Weighted clusters for the SU(3) Heisenberg model on the bilayer honeycomb lattice, J = (0.3, 1)

SU(3) spins, each with three colours, sit on the infinite bilayer honeycomb lattice. Its 2D cell has four sites (A1 to A4), and A2(−1,0) is A2 shifted by (−1,0) cells. Each cell's eight bonds form two symmetry classes:
class 1, J₁ = 0.3: A1–A2, A1–A2(−1,0), A1–A2(0,−1), A3–A4, A3–A4(1,0), A3–A4(0,1) (in a layer, making separate nets)
class 2, J₂ = 1: A1–A4, A2–A3 (rungs, making dimers)
H = Σ J Pᵢⱼ counts each bond once. Pᵢⱼ swaps two sites' colours. Bound the ground-state energy per site, e.

Bounds are rounded outwards (lower ones down, upper ones up), and a tiny safety margin can shift even round values. Gaps and percentages come from the printed numbers.

Let p₁, p₂ be the means of ⟨P⟩ over each class. Then e = 0.45 p₁ + 0.5 p₂. The contents of Young diagrams with at most three rows show p₂ ≥ −1 on a bond and 2p₁ + 2p₂ ≥ −2 on a square (A1, A3, A2, A4). Multiplying by 0.05 and 0.225 and summing gives e ≥ −0.5000.

Any state bounds e from above. These repeat a unit along the given cell vectors, perhaps with commuting or disjoint gates on top, so that interval arithmetic can evaluate them on the infinite lattice.
optimized unit | repeated by | e ≤
four unentangled spins | (1,0) (0,1) | 10⁻⁶
two 6-site clusters | (1,0) (1,−3) | −0.4208
two 6-site clusters joined by four 3-site gates | (1,0) (1,−3) | −0.4278

For Anderson's cluster bound, spread one cell's total couplings, 1.8 for p₁ and 2 for p₂, over the matching terms in a cluster, to make an operator W. Averaged over its symmetry copies, ⟨W⟩ = 4e in the ground state, so e ≥ λ/4 for its lowest eigenvalue λ. The weights can be tuned, and other terms added with weights that cancel over equivalent places, since neither changes that average. These are five of 26 clusters tried with tuned weights, each the best trade-off of bound and simplicity in its size range, except III, picked as a weaker contrast:
I, a square: A1, A2, A3, A4
II, A1 with its four neighbours and two further sites: A1, A2, A4, A2(−1,0), A2(0,−1), A3(−1,0), A3(0,−1)
III, A1 with three of its four neighbours and three further sites: A1, A2, A2(−1,0), A2(0,−1), A3, A3(−1,0), A3(0,−1)
IV, a class-2 bond with its six neighbours: A1, A4, A2, A3, A2(−1,0), A2(0,−1), A3(−1,0), A3(0,−1)
V, A1 with its four neighbours and five further sites: A1, A2, A4, A2(−1,0), A2(0,−1), A3, A3(−1,0), A3(0,−1), A1(1,−1), A1(−1,1)

The table has certified lower bounds on e, with the number of free weights in brackets. The gap is from a row's best bound to the best trial state's energy, relative to 0.7445, that state's depth below the infinite-temperature energy 19/60.
cluster | sites | bonds by class | equal weights | tuned weights | added pair terms | added three-site terms | gap | seconds
I | 4 | 2+2 | −0.5001 | none free | none free | none free | 9.7% | <0.1
II | 7 | 5+3 | −0.5362 | −0.4946 (3) | −0.4833 (8) | −0.4787 (22) | 6.8% | 0.7
III | 7 | 3+3 | −0.6919 | none free | −0.6919 (1) | −0.6898 (4) | 35% | 0.3
IV | 8 | 6+4 | −0.4821 | −0.4737 (1) | none free | −0.4728 (2) | 6.0% | 0.6
V | 10 | 8+4 | −0.5716 | −0.4737 (6) | −0.4718 (17) | not run | 5.9% | 3
On V, tuned weights close 68% of the gap from −0.5716 and added pair terms 1.3%. The 4 sites of I beat the 7 of III by 0.1897.

Number the sites of IV from 1 to 8. Each row's terms share its weight evenly.
for | terms | equal weight | mean in a ground state of that W | tuned weight
p₁ | 1–3, 1–5, 1–6, 2–4, 2–7, 2–8 | 1.8 | −0.009 | 1.8
p₂ | 1–2 | 0.5 | −0.913 | 1.597
p₂ | 3–4, 5–7, 6–8 | 1.5 | −0.970 | 0.403
Equal weights let p₂ be −0.970 on 3–4 but −0.913 on the equivalent 1–2. Tuning gives these two terms the weights 0.13 and 1.6, and both means become −0.967 in a mixture of the tuned W's lowest states. For the Young diagrams [3,3,2], [4,2,2], [4,3,1], [5,2,1], [6,1,1], W's lowest levels are −1.8948, −1.8630, −1.8390, −1.7118, −1.5690, and no other sector goes below the least of them. With these rounded weights, interval Cholesky factorization proves W ≥ −1.8949, so e ≥ −0.4738. The table's −0.4737 comes from a separate certificate, with the weights tuned to seven decimals.

The best lower bound is the table's entry for V with added pair terms, whose certificate isn't printed. So −0.4718 ≤ e ≤ −0.4278, which is 0.4278 to 0.4718 below the unentangled state's 0.
uncertified mean | optimum of cluster V | best trial state | difference × coefficient in e
p₁ | 0.0270 | 0.1356 | 0.0489
p₂ | −0.9679 | −0.9777 | −0.0049
The last column adds up to 0.0440, which is cluster V's gap.

Retuning cluster IV, without added terms, at other values of J₁ gives these bounds, beside its uncertified means:
J₁ | e ≥ | p₁ | p₂
−0.3 | −0.7792 | 0.74 | −0.89
−0.1 | −0.5809 | 0.58 | −0.99
0.1 | −0.4886 | 0.07 | −1.00
0.5 | −0.5681 | −0.52 | −0.35
0.7 | −0.7310 | −0.56 | −0.29
1.1 | −1.0773 | −0.59 | −0.21
Used as a trial state at another J₁, the original ground state has energy e + (1.5 p₁)(J₁ − 0.3), which can't be below that row's bound. Since e ≤ −0.4278, J₁ = 0.5 gives p₁ ≥ (−0.5681 + 0.4278)/0.3 ≥ −0.468 and J₁ = 0.1 gives p₁ ≤ (−0.4886 + 0.4278)/(−0.3) ≤ 0.203.